Ground-state bootstrap of two coupled Kerr oscillators with one-photon driving

Bosonic modes a and b have, with no cut-off on the number of quanta,
  H = a†²a² − 4a†a + 0.5(a† + a) + b†²b² − 4b†b + 0.5(b† + b) − (a†b† + ab).
Bound its lowest eigenvalue E₀ on both sides.

Bounds, including derived ones, are rounded outwards (lower ones down, upper ones up). Widths and growth factors come from the printed numbers, and keep two significant digits.

Means are taken in a ground state, averaged over (a, b) → (b, a) and complex conjugation, so they are real. The equations of motion are
  [a, H] = 2a†a² − 4a − b† + 0.5
  [b, H] = 2b†b² − a† − 4b + 0.5
Stationarity, ⟨[O, H]⟩ = 0, gives
  O = a: 2⟨a†a²⟩ − 4⟨a⟩ − ⟨b⟩ + 0.5 = 0
  O = a²: 4⟨a†a³⟩ − 6⟨a²⟩ − 2⟨b†a⟩ + ⟨a⟩ = 0
  O = ab: 2⟨a†a²b⟩ + 2⟨b†ab²⟩ − ⟨a†a⟩ − 8⟨ab⟩ − ⟨b†b⟩ + 0.5⟨a⟩ + 0.5⟨b⟩ − 1 = 0
  O = b: 2⟨b†b²⟩ − ⟨a⟩ − 4⟨b⟩ + 0.5 = 0
No operator lowers the ground energy, so ⟨O†[H, O]⟩ ≥ 0:
  O = a: −2⟨a†²a²⟩ + 4⟨a†a⟩ + ⟨ab⟩ − 0.5⟨a⟩ ≥ 0
  O = a†: 2⟨a†²a²⟩ − ⟨ab⟩ + 0.5⟨a⟩ − 4 ≥ 0
  O = a†a: ⟨ab⟩ − 0.5⟨a⟩ ≥ 0
  O = a†b: 2⟨a†²b†a²b⟩ − 2⟨a†b†²ab²⟩ + ⟨a†a²b⟩ + 4⟨a†b†ab⟩ − ⟨b†ab²⟩ − 2⟨b†²b²⟩ − 0.5⟨a†ab⟩ + 0.5⟨b†ab⟩ + 2⟨ab⟩ − 0.5⟨b⟩ ≥ 0

For a short certificate, H equals −19.7 + v†Gv, where the positive pivots of G's Gaussian elimination show that it is a sum of squares:
  v = (b†b, a†a, b, a, b†, a†, 1), G = [1, 0, −0.4118, −0.3003, 0.4118, 0.3003, −3.034; 0, 1, −0.3003, −0.4118, 0.3003, 0.4118, −3.034; −0.4118, −0.3003, 0.5875, −0.0349, 0, −0.5, 2.229; −0.3003, −0.4118, −0.0349, 0.5875, −0.5, 0, 2.229; 0.4118, 0.3003, 0, −0.5, 0.4805, 0.0349, −2.1408; 0.3003, 0.4118, −0.5, 0, 0.0349, 0.4805, −2.1408; −3.034, −3.034, 2.229, 2.229, −2.1408, −2.1408, 18.739], pivots ≈ 1.0, 1.0, 0.33, 0.085, 0.0049, 0.0039, 0.10
So E₀ ≥ −19.7.

By themselves, squares O†O with O above degree 2 add nothing, since their leading terms can't cancel. They count in the rows that impose both ⟨O†O⟩ ≥ 0 and ⟨O†[H, O]⟩ ≥ 0. The table has the least and greatest ⟨H⟩ that the constraints allow, for all O up to a degree, from exactly checked semidefinite duals. The width between them is relative to 3.38, the best upper bound's gain over the best coherent state, whose energy is about −15.711.

constraints | free moments | lower | upper | width | seconds
squares only | 21 | −19.127 | none | — | 0.04
both, degree 2 | 29 | −19.124 | −9.82 | 2.8 | 0.1
both, degree 3 | 66 | −19.0884 | −18.68 | 0.12 | 0.7
both, degree 4 | 123 | −19.0873248 | −19.0824 | 0.0015 | 6
both, degree 5 | 204 | −19.08731567 | −19.08731566 | 3.0×10⁻⁹ | 58

A trial state with 30 oscillator states a mode gives E₀ ≤ −19.08731566. With constraints left out at degree 4, each bound's distance from the opposite end of the best interval, [−19.08731567, −19.08731566], grows by the factor in brackets:

restriction | lower | upper
O above degree 2 only annihilates | −19.101 (×1500) | −11.09 (×1600)
O above degree 2 has at most one creation operator | −19.0897 (×260) | −17.59 (×300)
no O above degree 2 mixes modes | −19.0893 (×220) | −17.96 (×230)
⟨O†[H, O]⟩ ≥ 0 only to degree 3, stationarity kept | −19.087330 (×1.6) | −19.065 (×4.5)
⟨O†O⟩ only to degree 3 | −19.08752 (×22) | −19.057 (×6.2)

With ⟨H⟩ at most the trial state's energy, the constraints bound other means, beside uncertified values.

mean of | certified at degree 4 | an optimum with squares only
a†a | [3.02327, 3.02333] | 3.02
a†²a² | [6.95183, 6.95206] | 6.92
a† + a | [−3.04070, −3.04057] | −2.99
a†² + a² | [3.16047, 3.16063] | 3.01
a†b + b†a | [3.81583, 3.81603] | 3.64
a†b† + ab | [5.76410, 5.76419] | 5.77
a†b†ab | [9.56847, 9.56874] | 9.57

The best coherent state, rounded to a = −1.6 and b = −1.6, gives E₀ ≤ −15.692. On the Fock states |2, 2⟩, |2, 3⟩, |3, 2⟩, |3, 3⟩, |4, 4⟩,
  H = [−12, 0.5√3, 0.5√3, −3, 0; 0.5√3, −12, 0, 0.5√3, 0; 0.5√3, 0, −12, 0.5√3, 0; −3, 0.5√3, 0.5√3, −12, −4; 0, 0, 0, −4, −8],
and the vector (0.76, −0.33, −0.33, 1, 0.46) gives E₀ ≤ −16.6. The ratio ⟨a†²a²⟩/⟨a†a⟩² is in [0.7605, 0.7607], so the number distribution is narrower than Poisson's. The variance of a + a† is in [0.9611, 0.9623], below the vacuum's 1. The covariance of a†a and b†b is positive, in [0.42794, 0.42858].